17 free fermions in a polyomino of 16 squares

· · · · A ·
B C D E F G
H I J · · ·
K L M · · ·
N O · · · ·
· P · · · ·

A to P are unit squares. Spinless fermions fill the lowest 17 levels λₙ of the continuum −∇² in their union, which has hard walls. Bound each level and the total energy. Which particle numbers close a shell?

Bounds, including those on the gaps between levels, are rounded outwards (lower ones down, upper ones up). Gaps and percentages come from the printed bounds.

With area 16, the Li–Yau bound on the sum is 2π×17²/16 ≥ 113.4. Cutting the region into rectangles, and freeing each side that isn't entirely wall, lowers every level. A rectangle's levels are π² times the sum of (half-waves/length)² along x and y:

piece | size | hard on | levels/π²
A | 1×1 | left, right, top | 1 + (1/2)² = 5/4; too high: 1 + (3/2)² = 13/4
BCDHIJKLM | 3×3 | left, top | (1/6)² + (1/6)² = 1/18; (1/6)² + (1/2)² = 5/18; (1/2)² + (1/6)² = 5/18; (1/2)² + (1/2)² = 1/2; (1/6)² + (5/6)² = 13/18; (5/6)² + (1/6)² = 13/18; (1/2)² + (5/6)² = 17/18; (5/6)² + (1/2)² = 17/18; too high: (1/6)² + (7/6)² = 25/18
E | 1×1 | bottom, top | 0 + 1 = 1; too high: 1 + 1 = 2
F | 1×1 | bottom | 0 + (1/2)² = 1/4; 1 + (1/2)² = 5/4; too high: 0 + (3/2)² = 9/4
G | 1×1 | right, bottom, top | (1/2)² + 1 = 5/4; too high: (3/2)² + 1 = 13/4
NO | 2×1 | left, right | (1/2)² + 0 = 1/4; 1 + 0 = 1; (1/2)² + 1 = 5/4; too high: 1 + 1 = 2
P | 1×1 | left, right, bottom | 1 + (1/2)² = 5/4; too high: 1 + (3/2)² = 13/4

Hard partitions raise every level:

piece | size | levels/π²
A, N | 1×1 | 1 + 1 = 2; too high: 1 + 2² = 5
BCDHIJKLM | 3×3 | (1/3)² + (1/3)² = 2/9; (1/3)² + (2/3)² = 5/9; (2/3)² + (1/3)² = 5/9; (2/3)² + (2/3)² = 8/9; (1/3)² + 1 = 10/9; 1 + (1/3)² = 10/9; (2/3)² + 1 = 13/9; 1 + (2/3)² = 13/9; (1/3)² + (4/3)² = 17/9; (4/3)² + (1/3)² = 17/9; 1 + 1 = 2; too high: (2/3)² + (4/3)² = 20/9
EFG | 3×1 | (1/3)² + 1 = 10/9; (2/3)² + 1 = 13/9; 1 + 1 = 2; too high: (4/3)² + 1 = 25/9
OP | 1×2 | 1 + (1/2)² = 5/4; 1 + 1 = 2; too high: 1 + (3/2)² = 13/4

Crouzeix–Raviart levels μₙ on triangles of diameter at most h give 1/λₙ ≤ 1/μₙ + (0.1893h)² (Liu). This proves λ₂₁ ≥ 22.4, which lets the Lehmann–Goerisch method turn 20 piecewise polynomial Ritz functions into lower bounds. Level by level, there are four lower bounds and two upper ones:

n | ≥ cut | ≥ enclosing 6×6 box | ≥ Liu | ≥ Lehmann | ≤ Ritz | ≤ partitioned
1 | 0.54 | 0.54 | 1.91 | 1.92648 | 1.92649 | 2.20
2 | 2.46 | 1.37 | 3.94 | 3.96881 | 3.96883 | 5.49
3 | 2.46 | 1.37 | 5.32 | 5.35995 | 5.35996 | 5.49
4 | 2.74 | 2.19 | 6.39 | 6.45092 | 6.45094 | 8.78
5 | 2.74 | 2.74 | 7.90 | 8.05451 | 8.05458 | 10.97
6 | 4.93 | 2.74 | 8.27 | 8.37563 | 8.37567 | 10.97
7 | 7.12 | 3.56 | 10.19 | 10.32342 | 10.32348 | 10.97
8 | 7.12 | 3.56 | 10.40 | 10.51512 | 10.51517 | 12.34
9 | 9.32 | 4.66 | 10.80 | 10.93453 | 10.93458 | 14.26
10 | 9.32 | 4.66 | 12.57 | 12.73738 | 12.73744 | 14.26
11 | 9.86 | 4.93 | 13.51 | 13.70095 | 13.70104 | 14.26
12 | 9.86 | 5.48 | 14.15 | 14.35979 | 14.35987 | 18.65
13 | 12.33 | 5.48 | 14.61 | 14.84730 | 14.84741 | 18.65
14 | 12.33 | 6.85 | 15.28 | 15.50863 | 15.50874 | 19.74
15 | 12.33 | 6.85 | 16.96 | 17.24855 | 17.24893 | 19.74
16 | 12.33 | 7.12 | 17.42 | 17.69172 | 17.69229 | 19.74
17 | 12.33 | 7.12 | 18.49 | 18.78590 | 18.78710 | 19.74

Below, bracketing sums the cut and partitioned columns, and the finer Liu row and the last row sum theirs. The other rows are separate runs. Rows with a polynomial degree use Lehmann–Goerisch and Ritz, on meshes that are plain or graded towards the re-entrant corners. Liu's totals are compared with the last upper bound.

method | size | total ≥ | total ≤ | gap/upper | time
bracketing | 7 and 5 pieces | 130 | 227 | 43% | –
Liu, h = 0.50 | 360 edges | 158.4 | – | 17% | 30 ms
Liu, h = 0.13 | 6048 edges | 188.1 | – | 1.4% | 0.5 s
degree 2 | 105 functions | no bound, as Ritz value 20 is 24.25 | 202.4 | – | 5 ms
degree 3 | 253 functions | 187.7 | 191.9 | 2.2% | 20 ms
degree 3, graded | 763 functions | 189.5 | 191.3 | 0.94% | 40 ms
degree 5, graded | 3641 functions | 190.7895 | 190.7926 | 0.0016% | 0.2 s

With λ₁₈ ≥ 19.73917, the lower bounds' mean spacing is 1.05. The widest proved gaps follow one particle (at least 2.04, or 1.9 spacings), six particles (at least 1.94, or 1.8 spacings) and nine particles (at least 1.80, or 1.7 spacings). Even the narrowest, after seven particles, is at least 0.19, so all 17 levels are simple.